Lower bounds from smaller clusters, for a biexciton with hole mass 2 and electron masses 1.5 and 1 in a plane

Four point charges move in a continuous plane, with H = Σ pᵢ²/2mᵢ + Σᵢ<ⱼ qᵢqⱼ/rᵢⱼ and ħ = 1. Particles 1 to 4 have charges +1, +1, −1, −1 and masses 2, 2, 1.5, 1. E is the bottom of the spectrum, at zero total momentum, with identical particles symmetric in space. Labels such as 13 name groups of particles. Bound E by splitting H.

Bounds are rounded outwards (lower ones down, upper ones up). Gaps, and percentages of them, come from the printed numbers.

If H is split into pieces, E is at least the sum of their ground energies. An attraction −g/r with kinetic energy νk²/2, where the momentum k is conjugate to the separation, has the ground energy −2g²/ν. An isolated pair has ν = 1/mᵢ + 1/mⱼ:
attracting pairs | g | ν | energy alone
13, 23 | 1 | 7/6 | −12/7
14, 24 | 1 | 1.5 | −4/3

Drop the repulsions (12, 34) and divide each particle's kinetic energy equally among its attractions. Rounded down, the pairs get ν₁₃ = ν₂₃ = 7/12; ν₁₄ = ν₂₄ = 0.75, so E ≥ −2[2 × 1/(7/12) + 2 × 1/0.75] ≥ −12.191. Better, particle 1 gives 0.67 to 13 and 0.33 to 14; 2 gives 0.67 to 23 and 0.33 to 24; 3 gives 0.5 to 13 and 0.5 to 23; 4 gives 0.5 to 14 and 0.5 to 24. Then ν₁₃ = ν₂₃ = 0.6683; ν₁₄ = ν₂₄ = 0.665, and E ≥ −2[2 × 1/0.6683 + 2 × 1/0.665] ≥ −12.001.

At zero total momentum p₁ can be eliminated, and any combination Σcₙpₙ with cⱼ − cᵢ = 1 (and c₁ = 0) is conjugate to the separation of i and j. A semidefinite program picks
k₁₃ = 0.578p₂ + p₃ + 0.389p₄, ν₁₃ = 0.893
k₁₄ = 0.445p₂ + 0.3p₃ + p₄, ν₁₄ = 1.018
k₂₃ = −0.578p₂ + 0.422p₃ − 0.189p₄, ν₂₃ = 0.893
k₂₄ = −0.445p₂ − 0.145p₃ + 0.555p₄, ν₂₄ = 1.018
To three decimals, Σνk² is p₂² + 1.165p₃² + 1.499p₄² + p₂·p₃ + p₂·p₄ + 0.999p₃·p₄, and twice the kinetic energy is p₂² + 1.167p₃² + 1.5p₄² + p₂·p₃ + p₂·p₄ + p₃·p₄. Unrounded, the latter minus the former is positive semidefinite. So E ≥ −2[2 × 1/0.893 + 2 × 1/1.018] ≥ −8.409.

A triple can also keep part of a repulsion. Each takes a positive part of the kinetic form, which fixes its three ν (rounded here, with their shares of the isolated values; the rest of each is spent in triples that lack that pair). Its energy is at least inf (hφ)/φ for its Hamiltonian h and any φ > 0 (Barta). Here log φ is a polynomial of 255 terms in compactified distances, and Bernstein expansions verify the infimum. With optimized shares:
134 (and likewise 234): potential −0.38/r₁₃ − 0.56/r₁₄ + 0.5/r₃₄, with ν₁₃ = 0.4139 (35%), ν₁₄ = 0.7124 (47%), ν₃₄ = 0.1729 (10%). Its pair 14 alone would have −0.8804, and the triple is above −0.9134.
123: potential −0.62/r₁₃ − 0.62/r₂₃ + 0.64/r₁₂, with ν₁₃ = 0.7123 (61%), ν₂₃ = 0.7123 (61%), ν₁₂ = 0.1495 (15%). Its pair 13 alone would have −1.079, and the triple is above −1.2853.
124: potential −0.44/r₁₄ − 0.44/r₂₄ + 0.36/r₁₂, with ν₁₄ = 0.6654 (44%), ν₂₄ = 0.6654 (44%), ν₁₂ = 0.0712 (7.1%). Its pair 14 alone would have −0.5819, and the triple is above −0.8183.
So E ≥ −2 × 0.9134 − 1.2853 − 0.8183 ≥ −3.931.

From above, 200 correlated Gaussians give E ≤ −3.352, in ball arithmetic. Relative to that energy:
pieces | E ≥ | gap | seconds
pairs, equal shares | −12.191 | 264% | –
pairs, tuned shares | −12.001 | 258% | –
pairs, mixed momenta | −8.409 | 151% | 0.02
triples | −3.931 | 17% | 150
Thus −3.931 ≤ E ≤ −3.352, from the row for triples. Triples close 89% of the gap that pairs leave.

The rest is uncertified. The triples' own trial energies add up to −3.887, so up to about 7.6% of their gap comes from bounding them, and the rest from the splitting. With the repulsions dropped, the best triples would give about −8.04. In the Gaussian state the repulsion is 1.34 (12) and 1.30 (34), or 52% of the pairs' gap of 5.057. Each triple's mean in that state exceeds its bound. The last column is the loss, relative to |E|, of the best splitting without that triple and its copies.
triple | mean | excess, over all copies | loss without it
134 (×2) | −0.7476 | 0.3316 | 45%
123 | −1.1585 | 0.1268 | 17%
124 | −0.6984 | 0.1199 | 7.8%

The relaxations' optimal ⟨1/r⟩, beside the Gaussian state's:
pairs | coupling | pairs' optimum | triples' optimum | Gaussians
12 | +1 | dropped | 1.2 | 1.34
13, 23 | −1 | 4.48 | 2.7 | 2.57
14, 24 | −1 | 3.93 | 2.3 | 2.10
34 | +1 | dropped | 1.1 | 1.30